The three lowest ³D levels of Li⁺, with all forces screened at κ = 0.03

Two electrons move in continuous space around a fixed nucleus of charge 3. In atomic units,
H = p₁²/2 + p₂²/2 − 3exp(−0.03r₁)/r₁ − 3exp(−0.03r₂)/r₂ + exp(−0.03r₁₂)/r₁₂.
The ³D sector has L = 2, even parity and antisymmetry in the positions of 1 and 2. Its continuum starts at E∞, the screened 1s energy of Li²⁺. Enclose its lowest levels E₁ ≤ E₂ ≤ E₃, relative to the binding energies Bₖ = E∞ − Eₖ, taking the bound on E₄ from a homotopy.

Bounds and the final ranges are rounded outwards (lower ends down, upper ends up), but Ritz values along the path to the nearest. Gaps, shortfalls and margins come from the printed numbers, unless stated otherwise.

The start. Dropping exp(−0.03r₁₂)/r₁₂ leaves H(0), two electrons in −3exp(−0.03r)/r. Counting nodes in interval arithmetic gives −4.410670561 ≤ E∞ ≤ −4.410670560. Every other orbital lies above −1.1, and twice that exceeds E∞, so below E∞ one electron stays in 1s. Screening raises a level by between 0 and 0.09:
orbital | Coulomb | screened ≥ | Coulomb + 0.09
3d | −0.5000000 | −0.4145542 | −0.4100000
4d | −0.2812500 | −0.2000521 | −0.1912500
5d | −0.1800000 | −0.1038945 | −0.0900000
6d | −0.1250000 | −0.0546465 | −0.0350000
7d | −0.0918367 | −0.0277205 | −0.0018367
8d | −0.0703125 | −0.0127587 | 0.0196875
9d | −0.0555556 | −0.0047494 | 0.0344444
Adding E∞, the lowest ³D levels of H(0) are at least −4.82523 (1s3d), −4.61073 (1s4d), −4.51457 (1s5d), −4.46532 (1s6d), −4.43840 (1s7d), −4.42343 (1s8d) and −4.41542 (1s9d).

The homotopy. H(t) = H(0) + t exp(−0.03r₁₂)/r₁₂ increases with t, so a lower bound on a level holds for all later t. Each step picks a t at which level j is still under the known bound ρ on level j + 1, and bounds level j by Temple's inequality, Eⱼ ≥ ⟨H⟩ − σ²/(ρ − ⟨H⟩), for a function of 147 terms with variance σ². It starts from H(0)'s level 7, and rounds each bound down:
t | known | ⟨H(t)⟩ | σ² | new
0.5 | E₇ ≥ −4.41542 | −4.415737 | 1.04e-7 | E₆ ≥ −4.41607
0.925 | E₆ ≥ −4.41607 | −4.416554 | 2.43e-7 | E₅ ≥ −4.41706
1 | E₅ ≥ −4.41706 | −4.424750 | 5.18e-7 | E₄ ≥ −4.42482
So the index falls from 7 to 4, and that level's Ritz value at t = 1 is −4.42476.

The lowest Ritz values along the path, in the homotopy's space of 147 terms:
t | E₁ | E₂ | E₃ | E₄ | E₅
0 | −4.82522 | −4.61072 | −4.51456 | −4.46532 | −4.43839
0.25 | −4.75304 | −4.57335 | −4.49325 | −4.45265 | −4.43086
0.5 | −4.68770 | −4.53982 | −4.47438 | −4.44167 | −4.42454
0.75 | −4.62923 | −4.51014 | −4.45797 | −4.43238 | −4.41943
1 | −4.57765 | −4.48434 | −4.44402 | −4.42476 | −4.41550

Temple and Lehmann. Take the bound on E₄ as ρ = −4.42482. No level lies between E₃ and ρ, so (H − E₃)(H + 4.42482) ≥ 0. Any ψ with ⟨H⟩ < −4.42482 and variance σ² then gives E₃ ≥ ⟨H⟩ − σ²/(−4.42482 − ⟨H⟩). Temple's bound uses the third Rayleigh–Ritz function, and Lehmann's the function that maximizes the right-hand side, among
ψ = [w₂²P(Ω) + w₁w₂P(Ω − 2) + w₁²P(Ω − 4)] exp(−3r₁ − 0.24r₂) + [w₂²P(Ω − 2) + w₁w₂P(Ω − 3)] exp(−3r₁ − 3r₂) − (1 ↔ 2),
where wⱼ = xⱼ + iyⱼ, and each P(n) is any polynomial of degree n in r₁, r₂, r₁₂ (absent for n < 0). The table gives the Ritz upper bound, that function's variance, the two lower bounds, and the gap from Lehmann to Ritz.
Ω | terms | Ritz | σ² | Temple | Lehmann | gap/B₃ | seconds
1 | 4 | 0.019 | 6.77 | – | – | – | 0.07
2 | 12 | −4.4317 | 2.59e-4 | −4.470 | −4.445 | 0.40 | 0.3
3 | 28 | −4.4371 | 7.05e-4 | −4.495 | −4.4445 | 0.22 | 0.5
4 | 57 | −4.4409 | 0.00131 | −4.523 | −4.4443 | 0.10 | 1
5 | 103 | −4.4429 | 0.00110 | −4.504 | −4.4442 | 0.039 | 3
6 | 171 | −4.44378 | 4.39e-4 | −4.467 | −4.44416 | 0.011 | 6
Up to Ω = 1 the Ritz value exceeds −4.42482, so no lower bound is given. Interval arithmetic certifies −4.44416 ≤ E₃ ≤ −4.44378, and the upper bound gives the scale B₃ ≈ 0.03311.

A certificate of 10 terms:
ψ = (1 − 0.21r₂ + 0.0082r₂² − 0.00041r₁² − 0.000036r₂r₁₂ + 0.000094r₂³ + 0.000033r₁²r₂ + 0.0000021r₂²r₁₂) w₂² exp(−3r₁ − 0.24r₂) + (−0.00061) w₁w₂ exp(−3r₁ − 0.24r₂) + (1.4r₁₂) w₂² exp(−3r₁ − 3r₂) − (1 ↔ 2)
has ⟨H⟩ ≈ −4.432739 and σ² ≈ 9.31e-5. Subtracting 9.31e-5/0.007919 gives E₃ ≥ −4.44450, which is 0.022 B₃ short of the upper bound. Refitting without each term in turn, with unrounded coefficients, multiplies the shortfall by 3.7, 2.6, 1.4, 1.0, 1.0, 1.1, 1.0, 1.0, 1.0, 1.1.

What mattered for E₃. With the space at Ω = 5 restricted in one way at a time, the unrounded bounds lie this far from the unrounded Ritz value at Ω = 6, in units of B₃:
restriction | terms | Ritz above | Lehmann below
full space | 103 | 0.024 | 0.012
without exp(−3r₁ − 3r₂) | 80 | 0.036 | 0.012
no r₁₂ in P | 46 | 0.024 | 0.012
even powers of r₁₂ in P | 65 | 0.024 | 0.012
P linear in r₁₂ | 75 | 0.024 | 0.012
P quadratic in r₁₂ | 91 | 0.024 | 0.012
only the factor w₂² | 76 | 0.024 | 0.012

Level 2. The lower bound on E₃, rounded down, now serves as ρ = −4.4442, with
ψ = [w₂²P(Ω) + w₁w₂P(Ω − 2) + w₁²P(Ω − 4)] exp(−3r₁ − 0.65r₂) + [w₂²P(Ω − 2) + w₁w₂P(Ω − 3)] exp(−3r₁ − 3r₂) − (1 ↔ 2).
Ω | terms | Ritz | σ² | Temple | Lehmann | gap/B₂ | seconds
1 | 4 | −4.4581 | 0.00666 | −4.94 | −4.59 | 1.8 | 0.07
2 | 12 | −4.4811 | 0.00149 | −4.522 | −4.499 | 0.24 | 0.3
3 | 28 | −4.4839 | 3.74e-4 | −4.4934 | −4.4862 | 0.031 | 0.5
4 | 57 | −4.48430 | 5.00e-5 | −4.4856 | −4.48459 | 0.0039 | 1
5 | 103 | −4.484338 | 5.52e-6 | −4.48448 | −4.484363 | 3.4e-4 | 3
6 | 171 | −4.4843400 | 3.75e-7 | −4.4843494 | −4.4843419 | 2.6e-5 | 6
So −4.4843419 ≤ E₂ ≤ −4.4843400, and the upper bound gives the scale B₂ ≈ 0.07367.

A certificate of 9 terms:
ψ = (1 + 0.014r₁₂ − 0.03r₁r₂ + 0.03r₁r₁₂ − 0.001r₁₂² − 0.0047r₂³ + 0.0022r₁r₂² − 0.0022r₁r₁₂²) w₂² exp(−3r₁ − 0.65r₂) + (0.67r₁₂) w₂² exp(−3r₁ − 3r₂) − (1 ↔ 2)
has ⟨H⟩ ≈ −4.48343 and σ² ≈ 1.90e-4. Subtracting 1.90e-4/0.03923 gives E₂ ≥ −4.4883, which is 0.054 B₂ short of the upper bound. Refitted without each term in turn, the shortfall grows by factors of 15, 1.2, 1.4, 1.4, 1.2, 24, 1.3, 1.3, 1.5.

Where the slack in E₂ is. By quadrature, each range of the larger distance holds these shares of the Ritz function's probability and variance:
max(r₁, r₂) | probability at Ω = 5 | σ² at Ω = 2 | σ² at Ω = 5
below 0.2 | < 0.1% | 0.2% | 2.5%
0.2 to 1 | < 0.1% | 43.7% | 57.3%
1 to 10 | 36.6% | 47.8% | 33.8%
10 to 30 | 63.4% | 8.3% | 6.3%
above 30 | < 0.1% | < 0.1% | 0.1%

Level 1. The lower bound on E₂, rounded down, now serves as ρ = −4.4844, with
ψ = [w₂²P(Ω) + w₁w₂P(Ω − 2) + w₁²P(Ω − 4)] exp(−3r₁ − 1.1r₂) + [w₂²P(Ω − 2) + w₁w₂P(Ω − 3)] exp(−3r₁ − 3r₂) − (1 ↔ 2).
Ω | terms | Ritz | σ² | Temple | Lehmann | gap/B₁ | seconds
0 | 1 | −4.48 | 0.0485 | – | – | – | 0.05
1 | 4 | −4.559 | 0.0106 | −4.71 | −4.636 | 0.46 | 0.08
2 | 12 | −4.5747 | 0.00349 | −4.614 | −4.5812 | 0.039 | 0.3
3 | 28 | −4.57729 | 7.13e-4 | −4.5850 | −4.57796 | 0.0040 | 0.7
4 | 57 | −4.577620 | 1.01e-4 | −4.5788 | −4.577683 | 3.8e-4 | 2
5 | 103 | −4.5776524 | 1.05e-5 | −4.57777 | −4.5776578 | 3.2e-5 | 3
6 | 171 | −4.57765498 | 9.11e-7 | −4.5776648 | −4.57765543 | 2.7e-6 | 6
Up to Ω = 0 the Ritz value exceeds −4.4844, so no lower bound is given. At Ω = 2, by the unrounded values, Lehmann gives up about 0.0025 in ⟨H⟩ to cut σ² from 0.00349 to 7.84e-4. So −4.57765543 ≤ E₁ ≤ −4.57765498, and the upper bound gives the scale B₁ ≈ 0.1670.

A certificate of 8 terms:
ψ = (r₂ + 0.038r₁₂ − 0.18r₂² − 0.055r₁r₂ + 0.055r₁r₁₂ + 0.047r₂³) w₂² exp(−3r₁ − 1.1r₂) + (0.77 + 0.89r₂) w₂² exp(−3r₁ − 3r₂) − (1 ↔ 2)
has ⟨H⟩ ≈ −4.57665 and σ² ≈ 2.41e-4. Subtracting 2.41e-4/0.09225 gives E₁ ≥ −4.5793, which is 0.0099 B₁ short of the upper bound. Refitted without each term in turn, the shortfall grows by factors of 25, 2.4, 3.6, 2.4, 2.4, 8.5, 2.7, 1.5.

Uncertified moments of three trial functions for E₁, where a cusp is the mean logarithmic slope of ψ at contact:
function | Ritz, Ω = 2 | Lehmann, Ω = 2 | Ritz, Ω = 6
⟨r₁⟩ = ⟨r₂⟩ | 2.698 | 2.529 | 2.898
⟨r₁₂⟩ | 4.926 | 4.590 | 5.324
⟨1/r₁₂⟩ | 0.2322 | 0.2492 | 0.2203
cusp in r₁ (Kato's value: −3) | −2.999 | −3.000 | −3.000

What the starting level buys:
start at t = 0 | steps in t | E₄ ≥ | margin over E₃'s upper bound, in B₃
E₄ ≥ −4.46532 | none | −4.46532 | too low
E₅ ≥ −4.4384 | 0.565 | −4.43974 | 0.12
E₆ ≥ −4.42343 | 0.53, 0.99 | −4.42579 | 0.54
E₇ ≥ −4.41542 | 0.5, 0.925, 1 | −4.42482 | 0.57

What follows. One unit of energy is about 27.211 eV, and the approximate values come from the lower ends. The last 2 columns show how far each lower bound falls short of the best upper one, divided by that level's scale.
k | Bₖ | ≈ Bₖ in eV | H(0) | Lehmann
1 | 0.16698441 to 0.16698487 | 4.54 | 1.5 | 2.7e-6
2 | 0.0736694 to 0.0736714 | 2.00 | 1.7 | 2.6e-5
3 | 0.03310 to 0.03349 | 0.901 | 2.1 | 0.011
The fourth ³D level is bound by at most 0.015.